Testing the harmonic approximation for a well between two plateaus

(a) A particle on the line has H = −d²/dx² + V with V = (1/2) tanh⁴x − (1/4) tanh³x + 36 tanh²x (ħ²/2m = 1). E₀ is its lowest energy. Let C be the estimate of E₀ from the harmonic approximation at the minimum of V. Prove or refute the claim E₀ ≥ C.
(b) As in (a), with V = tanh⁴x − (1/4) tanh³x + 36 tanh²x.
(c) As in (a), with V = 4 tanh⁴x − (1/4) tanh³x + 36 tanh²x.

Bounds are rounded outwards (lower ones down, upper ones up). Gaps and percentages come from the rounded numbers as printed.

(a) Put t = tanh x ∈ (−1, 1), so that t′ = 1 − t² and V = t⁴/2 − t³/4 + 36t², which tends to 147/4 on the left and 145/4 on the right.

V has its least value 0 at t = 0, where its second derivative in x is 72. So C = 6.

Take ψ = φ = sech⁶x, so that ψ′/φ = −6t. Averaging over the normalized φ², (n + 12)⟨tⁿ⁺¹⟩ = n⟨tⁿ⁻¹⟩, so ⟨t²⟩ = 1/13, ⟨t³⟩ = 0 and ⟨t⁴⟩ = 1/65. Then
  kinetic = ⟨36t²⟩ = 36/13
  potential = ⟨t⁴/2 − t³/4 + 36t²⟩ = 1/130 + 36/13 = 361/130
and E₀ ≤ 36/13 + 361/130 = 721/130 < 5.547. That is less than C, so the claim is false.

A valid lower bound. For real W(x), integrating ‖ψ′ + Wψ‖² by parts gives H = A†A + U, with A = d/dx + W and U = V + W′ − W². As A†A ≥ 0, E₀ ≥ inf U, and a number lies under U if the difference can be written with no negative term. With W = at, U = t⁴/2 − t³/4 + (−a² − a + 36)t² + a, and inf U is largest near a = 5.52. For W = 138t/25,
  W′ = 138/25 − 138t²/25 and W² = 19044t²/625
  U = t⁴/2 − t³/4 + 6t²/625 + 138/25
  U − 1379/250 = t⁴/2 − t³/4 + 6t²/625 + 1/250 = (1/2)(t² − t/4 − 1/20)² + (5/352)(t − 11/25)² + 389t²/27500 ≥ 0
so E₀ ≥ 1379/250 = 5.516.

So 5.516 ≤ E₀ ≤ 5.547, a gap of 0.56% of the zero-point energy. Numerically (uncertified) E₀ ≈ 5.5296. On the same scale the lower bound misses it by 0.25%, and the upper by 0.31%. C = 6 lies above the numerical E₀ by 8.5% of that scale.

(b) Put t = tanh x ∈ (−1, 1), so that t′ = 1 − t² and V = t⁴ − t³/4 + 36t², which tends to 149/4 on the left and 147/4 on the right.

V has its least value 0 at t = 0, where its second derivative in x is 72. So C = 6.

Take ψ = φ = sech⁶x, so that ψ′/φ = −6t. Averaging over the normalized φ², (n + 12)⟨tⁿ⁺¹⟩ = n⟨tⁿ⁻¹⟩, so ⟨t²⟩ = 1/13, ⟨t³⟩ = 0 and ⟨t⁴⟩ = 1/65. Then
  kinetic = ⟨36t²⟩ = 36/13
  potential = ⟨t⁴ − t³/4 + 36t²⟩ = 1/65 + 36/13 = 181/65
and E₀ ≤ 36/13 + 181/65 = 361/65 < 5.554. That is less than C, so the claim is false.

A valid lower bound. With W = at, U = t⁴ − t³/4 + (−a² − a + 36)t² + a, and inf U is largest near a = 5.53. For W = 83t/15,
  W′ = 83/15 − 83t²/15 and W² = 6889t²/225
  U = t⁴ − t³/4 − 34t²/225 + 83/15
  U − 10342/1875 = t⁴ − t³/4 − 34t²/225 + 11/625 = (t − 2/5)²[(t + 11/40)² + 11/320] + 17t²/900 ≥ 0
so E₀ ≥ 10342/1875 > 5.515.

So 5.515 ≤ E₀ ≤ 5.554, a gap of 0.70% of the zero-point energy. Numerically (uncertified) E₀ ≈ 5.5384. On the same scale the lower bound misses it by 0.42%, and the upper by 0.28%. C = 6 lies above the numerical E₀ by 8.3% of that scale.

(c) Put t = tanh x ∈ (−1, 1), so that t′ = 1 − t² and V = 4t⁴ − t³/4 + 36t², which tends to 161/4 on the left and 159/4 on the right.

V has its least value 0 at t = 0, where its second derivative in x is 72. So C = 6.

Take ψ = φ = sech⁶x, so that ψ′/φ = −6t. Averaging over the normalized φ², (n + 12)⟨tⁿ⁺¹⟩ = n⟨tⁿ⁻¹⟩, so ⟨t²⟩ = 1/13, ⟨t³⟩ = 0 and ⟨t⁴⟩ = 1/65. Then
  kinetic = ⟨36t²⟩ = 36/13
  potential = ⟨4t⁴ − t³/4 + 36t²⟩ = 4/65 + 36/13 = 184/65
and E₀ ≤ 36/13 + 184/65 = 28/5 = 5.6. That is less than C, so the claim is false.

A valid lower bound. With W = at, U = 4t⁴ − t³/4 + (−a² − a + 36)t² + a, and inf U is largest near a = 5.57. For W = 67t/12,
  W′ = 67/12 − 67t²/12 and W² = 4489t²/144
  U = 4t⁴ − t³/4 − 109t²/144 + 67/12
  U − 3589/648 = 4t⁴ − t³/4 − 109t²/144 + 29/648 = (t − 1/3)²[4(t + 29/96)² + 29/768] + t²/144 ≥ 0
so E₀ ≥ 3589/648 > 5.538.

So 5.538 ≤ E₀ ≤ 5.600, a gap of 1.1% of the zero-point energy. Numerically (uncertified) E₀ ≈ 5.5902. On the same scale the lower bound misses it by 0.93%, and the upper by 0.18%. C = 6 lies above the numerical E₀ by 7.3% of that scale.